Closed-form bounds for a C₁₃H₁₁ radical with two hexagons in the Hubbard model

The molecule is C₁₃H₁₁, with the SMILES [CH2]c1ccc2cccc(C=C)c2c1. Its 13 carbons, numbered in that order, have one π orbital each, and the 14 bonds are 1–2–…–11, 12–13, 2–13, 5–12 and 9–12. The Hamiltonian is H = −t Σ hᵢⱼ + U Σ nᵢ↑nᵢ↓, where hᵢⱼ = Σσ (c†ᵢσ cⱼσ + h.c.) hops along a bond. Here t = 1 and U = 6, so energies are in units of t.

We bracket E₀, the lowest energy of this finite lattice model with 13 π electrons, from the bond graph and its spectrum. Working figures are rounded, while bounds come from interval arithmetic.

Bounds are rounded outwards (lower ones down, upper ones up), and working figures to the nearest. Gaps and percentages come from the printed bounds, and a percentage after “at least” is rounded down.

The graph is bipartite, with the seven atoms 1, 3, 5, 7, 9, 11 and 13 on one sublattice and six on the other, so by Lieb's theorem the ground state has spin 1/2. Its adjacency matrix A has one zero eigenvalue, and the others are ±x, where y = x² solves y⁶ − 14y⁵ + 72y⁴ − 173y³ + 202y² − 106y + 18 = 0. So x = 2.38719, 1.83391, 1.52734, 1.13765, 1 and 0.55773. Dropping the repulsion gives E₀ ≥ −2Σx ≥ −16.888.

At half filling the repulsion equals 3Σ(nᵢ − 1)². Shared equally among each atom's bonds, it leaves 14 dimers, whose lowest states are singlets at w/2 − √(w²/4 + 4), with w the mean of 6/degree over the two ends.

degrees | bonds | w | energy ≥
1 and 2 | 1 | 9/2 | −0.7604
1 and 3 | 1 | 4 | −0.8285
2 and 2 | 3 | 3 | −1.0000
2 and 3 | 7 | 5/2 | −1.1085
3 and 3 | 2 | 2 | −1.2361

These add up to −14.8206. Give each atom all of its repulsion and half of each hop. Its d neighbours act as one orbital with hopping √d/2, so that star's lowest energy is 1.5 − √(2.25 + d). With two of degree 1, seven of degree 2 and four of degree 3, E₀ ≥ −2×0.3028 − 7×0.5616 − 4×0.7913 = −7.7020.

Langer and Mattis's bound splits H − 19.5 by spin, into two copies of Tσ + 1.5Σsᵢ(nᵢσ − ½), where Tσ is one spin's hopping and sᵢ = 2nᵢ,−σ − 1 = ±1 is conserved. With s the diagonal matrix of those signs, each is at least −½tr√(A² + 2.25 − 1.5(As + sA)). Changing sign on one sublattice reverses only the last term, so by concavity it can be dropped:
E₀ ≥ 19.5 − tr√(A² + 2.25) ≈ 19.5 − 2(2.81934 + 2.36922 + 2.14074 + 1.88262 + 1.80278 + 1.60033) − 1.5 = −7.23006, and the certified bound is E₀ ≥ −7.231.

For upper bounds, let the two spins fill the negative levels of −A with opposite staggered potentials ±Δ. At Δ = 2.7, with ω = √(x² + Δ²), each eigenvalue ±x contributes −x²/ω to the hopping energy and Δ/ω to the total staggered moment.

x | eigenvalues | ω | x²/ω | Δ/ω
2.38719 | 2 | 3.60398 | 1.58122 | 0.74917
1.83391 | 2 | 3.26393 | 1.03042 | 0.82722
1.52734 | 2 | 3.10206 | 0.75201 | 0.87039
1.13765 | 2 | 2.92989 | 0.44174 | 0.92154
1.00000 | 2 | 2.87924 | 0.34731 | 0.93775
0.55773 | 2 | 2.75700 | 0.11283 | 0.97933
0.00000 | 1 | 2.70000 | 0.00000 | 1.00000

The hopping energy is −8.53106, and the moment per atom is m = 0.890062. Each atom's double occupancy is (1 − mᵢ²)/4, and uneven moments only lower the total, so this spin-density wave's repulsion is at most 19.5(1 − m²) ≈ 4.05190, and E₀ ≤ −4.479. A self-consistent unrestricted determinant reaches −4.499, with |n↑ − n↓| = 0.95 (1), 0.94 (11), 0.89 (3, 4, 6, 7, 8, 10, 13) and 0.84 (2, 5, 9, 12) on the atoms in brackets.

A product of singlets puts the six-electron ground state on the hexagon {2, 3, 4, 5, 12, 13} (at most −2.6485) and the two-electron one on 6–7, 8–9 and 10–11 (3 − √13 = −0.6056 each), and leaves one electron on atom 1. The other five bonds average to zero, so E₀ ≤ −4.465.

With the unrestricted determinant, −7.231 ≤ E₀ ≤ −4.499, a gap of 61% of that state's binding energy from separate atoms. A matrix-product state of bond dimension 200 reaches −5.735, so at least 45% of that gap is on the upper side. Redoing the closed-form constructions at other U gives:

U | E₀ ≥ | ≤ spin-density wave | ≤ product of singlets | gap to the best of these
0.5 | −15.470 | −15.272 | −12.571 | 1.3%
1 | −14.212 | −13.669 | −11.285 | 4.0%
2 | −12.114 | −10.564 | −9.117 | 15%
4 | −9.154 | −6.418 | −6.153 | 43%
8 | −5.916 | −3.418 | −3.464 | 71%
16 | −3.322 | −1.739 | −1.798 | 85%